Anticommuting sets for the Majorana–Hubbard model on an infinite decorated chain of three sites per cell

The γᵢ are Hermitian, with γᵢγⱼ + γⱼγᵢ = 2δᵢⱼ, and both fermion parities are allowed. A string is a Hermitian product such as iγ₁γ₂, and squares to 1. H is the sum of h over all shifts of the site numbers by multiples of 3. Enclose the ground-state energy per cell, e₀, for
  h = −2iγ₁γ₂ + 3iγ₁γ₃ + iγ₁γ₄ + iγ₂γ₄ − 2iγ₃γ₅ + iγ₃γ₆ − 2γ₁γ₃γ₄γ₅ + 2γ₁γ₃γ₄γ₆ + γ₃γ₄γ₅γ₆

Bounds are rounded outwards (lower ones down, upper ones up). Percentages come from the rounded numbers as printed.

Giving each term its own lowest eigenvalue, e₀ ≥ −15. After averaging the state over shifts, a string and its shifts have the same mean. These terms anticommute:
  iγ₁γ₂ with iγ₁γ₃, iγ₁γ₄, iγ₂γ₄, γ₁γ₃γ₄γ₅, γ₁γ₃γ₄γ₆
  iγ₁γ₃ with iγ₁γ₄, iγ₃γ₅, iγ₃γ₆, γ₃γ₄γ₅γ₆
  iγ₁γ₄ with iγ₂γ₄, γ₃γ₄γ₅γ₆, iγ₄γ₅, iγ₄γ₆, iγ₄γ₇, γ₄γ₆γ₇γ₈, γ₄γ₆γ₇γ₉
  iγ₂γ₄ with γ₁γ₃γ₄γ₅, γ₁γ₃γ₄γ₆, γ₃γ₄γ₅γ₆, iγ₄γ₅, iγ₄γ₆, iγ₄γ₇, γ₄γ₆γ₇γ₈, γ₄γ₆γ₇γ₉
  iγ₃γ₅ with iγ₃γ₆, γ₁γ₃γ₄γ₆, iγ₄γ₅, iγ₅γ₇
  iγ₃γ₆ with γ₁γ₃γ₄γ₅, iγ₄γ₆, iγ₆γ₈, iγ₆γ₉, γ₄γ₆γ₇γ₈, γ₄γ₆γ₇γ₉, γ₆γ₇γ₈γ₉
  γ₁γ₃γ₄γ₅ with γ₁γ₃γ₄γ₆, γ₃γ₄γ₅γ₆, iγ₄γ₆, iγ₄γ₇, iγ₅γ₇, γ₄γ₆γ₇γ₈, γ₄γ₆γ₇γ₉
  γ₁γ₃γ₄γ₆ with γ₃γ₄γ₅γ₆, iγ₄γ₅, iγ₄γ₇, iγ₆γ₈, iγ₆γ₉, γ₆γ₇γ₈γ₉
  γ₃γ₄γ₅γ₆ with iγ₄γ₇, iγ₅γ₇, iγ₆γ₈, iγ₆γ₉, γ₆γ₇γ₈γ₉
A sum Σ aP of mutually anticommuting strings squares to Σ a², so it is at least −√(Σ a²). Splitting the terms into such groups,
  3iγ₁γ₃ − 2iγ₃γ₅ + iγ₃γ₆ ≥ −√(9 + 4 + 1) = −√14
  iγ₁γ₄ + iγ₂γ₄ − 2iγ₄γ₅ − 2γ₄γ₆γ₇γ₈ + 2γ₄γ₆γ₇γ₉ ≥ −√(1 + 1 + 4 + 4 + 4) = −√14
  γ₃γ₄γ₅γ₆ ≥ −1
and e₀ ≥ −1 − 2√14 ≥ −8.4834.

Putting a = ⟨P⟩ gives Σ⟨P⟩² ≤ 1 on any such set. These inequalities can be added with weights, even where the sets overlap. The weighted sets
  2 × {iγ₁γ₄, iγ₂γ₄, iγ₄γ₅, iγ₄γ₆, iγ₄γ₇}
  2 × {iγ₂γ₄, γ₁γ₃γ₄γ₅, γ₁γ₃γ₄γ₆, γ₃γ₄γ₅γ₆, iγ₄γ₇}
  5 × {iγ₃γ₆, iγ₄γ₆, iγ₆γ₈, iγ₆γ₉}
  1 × {γ₁γ₃γ₄γ₆, γ₃γ₄γ₅γ₆, iγ₆γ₈, iγ₆γ₉}
  4 × {iγ₁γ₄, iγ₂γ₄, iγ₄γ₅, γ₄γ₆γ₇γ₈, γ₄γ₆γ₇γ₉}
add up to 6⟨iγ₁γ₂⟩² + 7⟨iγ₁γ₃⟩² + 10⟨iγ₁γ₄⟩² + 8⟨iγ₂γ₄⟩² + 6⟨iγ₃γ₅⟩² + 11⟨iγ₃γ₆⟩² + 6⟨γ₁γ₃γ₄γ₅⟩² + 7⟨γ₁γ₃γ₄γ₆⟩² + 3⟨γ₃γ₄γ₅γ₆⟩² ≤ 14. By Cauchy–Schwarz, with each squared coupling divided by its coefficient in that sum,
  ⟨h⟩² ≤ 14·(4/6 + 9/7 + 1/10 + 1/8 + 4/6 + 1/11 + 4/6 + 4/7 + 1/3) = 41639/660,
so e₀ ≥ −7.9429.

For an upper bound, start from the uniform mixture with iγ₁γ₃ = −1, repeated every three sites. With c = cos θ and s = sin θ, U = exp(iθG/2) has U†PU = cP + i·sPG if P anticommutes with G. Apply U, with all its repeats, in turn for
  G = iγ₂γ₃, c₁ = 15/17, s₁ = 8/17
  G = iγ₁γ₅, c₂ = 40/41, s₂ = 9/41
Only products of the fixed strings have nonzero means in the starting state, so ⟨iγ₁γ₂⟩ = s₁c₂² = 12800/28577, ⟨iγ₁γ₃⟩ = −c₁c₂ = −600/697, ⟨iγ₁γ₄⟩ = s₁c₂s₂ = 2880/28577, ⟨iγ₂γ₄⟩ = ⟨iγ₃γ₆⟩ = 0, ⟨iγ₃γ₅⟩ = c₁s₂ = 135/697, ⟨γ₁γ₃γ₄γ₅⟩ = c₁s₁c₂ = 4800/11849, ⟨γ₁γ₃γ₄γ₆⟩ = −c₁²c₂² = −360000/485809, ⟨γ₃γ₄γ₅γ₆⟩ = −c₁²c₂s₂ = −81000/485809. This gives ⟨h⟩ = −2·(12800/28577) + 3·(−600/697) + 2880/28577 − 2·(135/697) − 2·(4800/11849) + 2·(−360000/485809) − 81000/485809 ≤ −6.2239.

Hence −7.9429 ≤ e₀ ≤ −6.2239, a gap of 28% of the trial energy's depth below the spectrum's mean (at 0). A ring of 18 sites gives −6.923 (uncertified).